Both sides of a second-order energy for a Morse-like well

(a) A particle on the line has H = −d²/dx² + V with V = (1/4)e^(−2x) − (3/2)e^(−x) (ħ²/2m = 1). E₀ is its lowest energy. Put y = e^(−x) > 0, so that y′ = −y and V = y²/4 − 3y/2. Adding εO to V, with O = y − y² and small ε > 0, changes E₀ by ε⟨O⟩ − ε²χ to second order. Enclose χ.
(b) As in (a), with V = (1/4)e^(−2x) − (7/2)e^(−x) (which becomes y²/4 − 7y/2).

Bounds are rounded outwards (lower ones down, upper ones up). Percentages come from the rounded numbers as printed.

(a) This is the Morse problem, with the state φ = y e^(−y/2) and a gap Δ = 1 above it. Averaging over the normalized φ², ⟨yⁿ⁺¹⟩/⟨yⁿ⟩ = n + 2, so ⟨y⟩ = 2, ⟨y²⟩ = 6, ⟨y³⟩ = 24 and ⟨y⁴⟩ = 120. Then Q = O − ⟨O⟩ = −y² + y + 4 has the variance ⟨y⁴ − 2y³ − 7y² + 8y + 16⟩ = 120 − 48 − 42 + 16 + 16 = 62, and χ = (Qφ, (H − E₀)⁻¹Qφ) ≤ ⟨Q²⟩/Δ = 62.

For any g let J = 2⟨gQ⟩ − ⟨g′²⟩, with g′ = dg/dx, and Rφ = Qφ − (H − E₀)gφ. Then ⟨R⟩ = 0 and χ − J = (Rφ, (H − E₀)⁻¹Rφ), so J ≤ χ ≤ J + ⟨R²⟩/Δ.

Take g = −5y/3, so that R = 2y²/3 − 4y + 4. With the same moments,
  ⟨gQ⟩ = ⟨5y³/3 − 5y²/3 − 20y/3⟩ = 40 − 10 − 40/3 = 50/3
  ⟨g′²⟩ = ⟨25y²/9⟩ = 50/3
  ⟨R²⟩ = ⟨4y⁴/9 − 16y³/3 + 64y²/3 − 32y + 16⟩ = 160/3 − 128 + 128 − 64 + 16 = 16/3
so χ ≥ 100/3 − 50/3 = 50/3 > 16.6 and χ ≤ 50/3 + 16/3 = 22.

Take g = y²/12 − 7y/3, so that R = −y³/6 + 2y² − 6y + 4. With ⟨y⁵⟩ = 720 and ⟨y⁶⟩ = 5040 as well,
  ⟨gQ⟩ = ⟨−y⁴/12 + 29y³/12 − 2y² − 28y/3⟩ = −10 + 58 − 12 − 56/3 = 52/3
  ⟨g′²⟩ = ⟨y⁴/36 − 7y³/9 + 49y²/9⟩ = 10/3 − 56/3 + 98/3 = 52/3
  ⟨R²⟩ = ⟨y⁶/36 − 2y⁵/3 + 6y⁴ − 76y³/3 + 52y² − 48y + 16⟩ = 140 − 480 + 720 − 608 + 312 − 96 + 16 = 4
so χ ≥ 104/3 − 52/3 = 52/3 > 17.3 and χ ≤ 52/3 + 4 = 64/3 < 21.4.

So 17.3 ≤ χ ≤ 21.4, a gap of 23% of χ itself. Numerically (uncertified) χ ≈ 18.00. On the same scale the lower bounds 16.6 and 17.3 miss it by 7.8% and 3.9%, and the upper bounds 62.0, 22.0 and 21.4 by 244%, 22% and 19%.

(b) This is the Morse problem, with the state φ = y³ e^(−y/2) and a gap Δ = 5 above it. Averaging over the normalized φ², ⟨yⁿ⁺¹⟩/⟨yⁿ⟩ = n + 6, so ⟨y⟩ = 6, ⟨y²⟩ = 42, ⟨y³⟩ = 336 and ⟨y⁴⟩ = 3024. Then Q = O − ⟨O⟩ = −y² + y + 36 has the variance ⟨y⁴ − 2y³ − 71y² + 72y + 1296⟩ = 3024 − 672 − 2982 + 432 + 1296 = 1098, and χ = (Qφ, (H − E₀)⁻¹Qφ) ≤ ⟨Q²⟩/Δ = 1098/5 = 219.6.

Take g = −2y, so that R = y² − 13y + 36. With the same moments,
  ⟨gQ⟩ = ⟨2y³ − 2y² − 72y⟩ = 672 − 84 − 432 = 156
  ⟨g′²⟩ = ⟨4y²⟩ = 168
  ⟨R²⟩ = ⟨y⁴ − 26y³ + 241y² − 936y + 1296⟩ = 3024 − 8736 + 10122 − 5616 + 1296 = 90
so χ ≥ 312 − 168 = 144 and χ ≤ 144 + 18 = 162.

Take g = y²/16 − 11y/4, so that R = −y³/8 + 11y²/4 − 73y/4 + 36. With ⟨y⁵⟩ = 30240 and ⟨y⁶⟩ = 332640 as well,
  ⟨gQ⟩ = ⟨−y⁴/16 + 45y³/16 − y²/2 − 99y⟩ = −189 + 945 − 21 − 594 = 141
  ⟨g′²⟩ = ⟨y⁴/64 − 11y³/16 + 121y²/16⟩ = 189/4 − 231 + 2541/8 = 1071/8
  ⟨R²⟩ = ⟨y⁶/64 − 11y⁵/16 + 97y⁴/8 − 875y³/8 + 8497y²/16 − 1314y + 1296⟩ = 10395/2 − 20790 + 36666 − 36750 + 178437/8 − 7884 + 1296 = 321/8
so χ ≥ 282 − 1071/8 = 1185/8 > 148.1 and χ ≤ 1185/8 + 321/40 = 3123/20 < 156.2.

So 148.1 ≤ χ ≤ 156.2, a gap of 5.4% of χ itself. Numerically (uncertified) χ ≈ 150.00. On the same scale the lower bounds 144.0 and 148.1 miss it by 4.0% and 1.3%, and the upper bounds 219.6, 162.0 and 156.2 by 46%, 8.0% and 4.1%.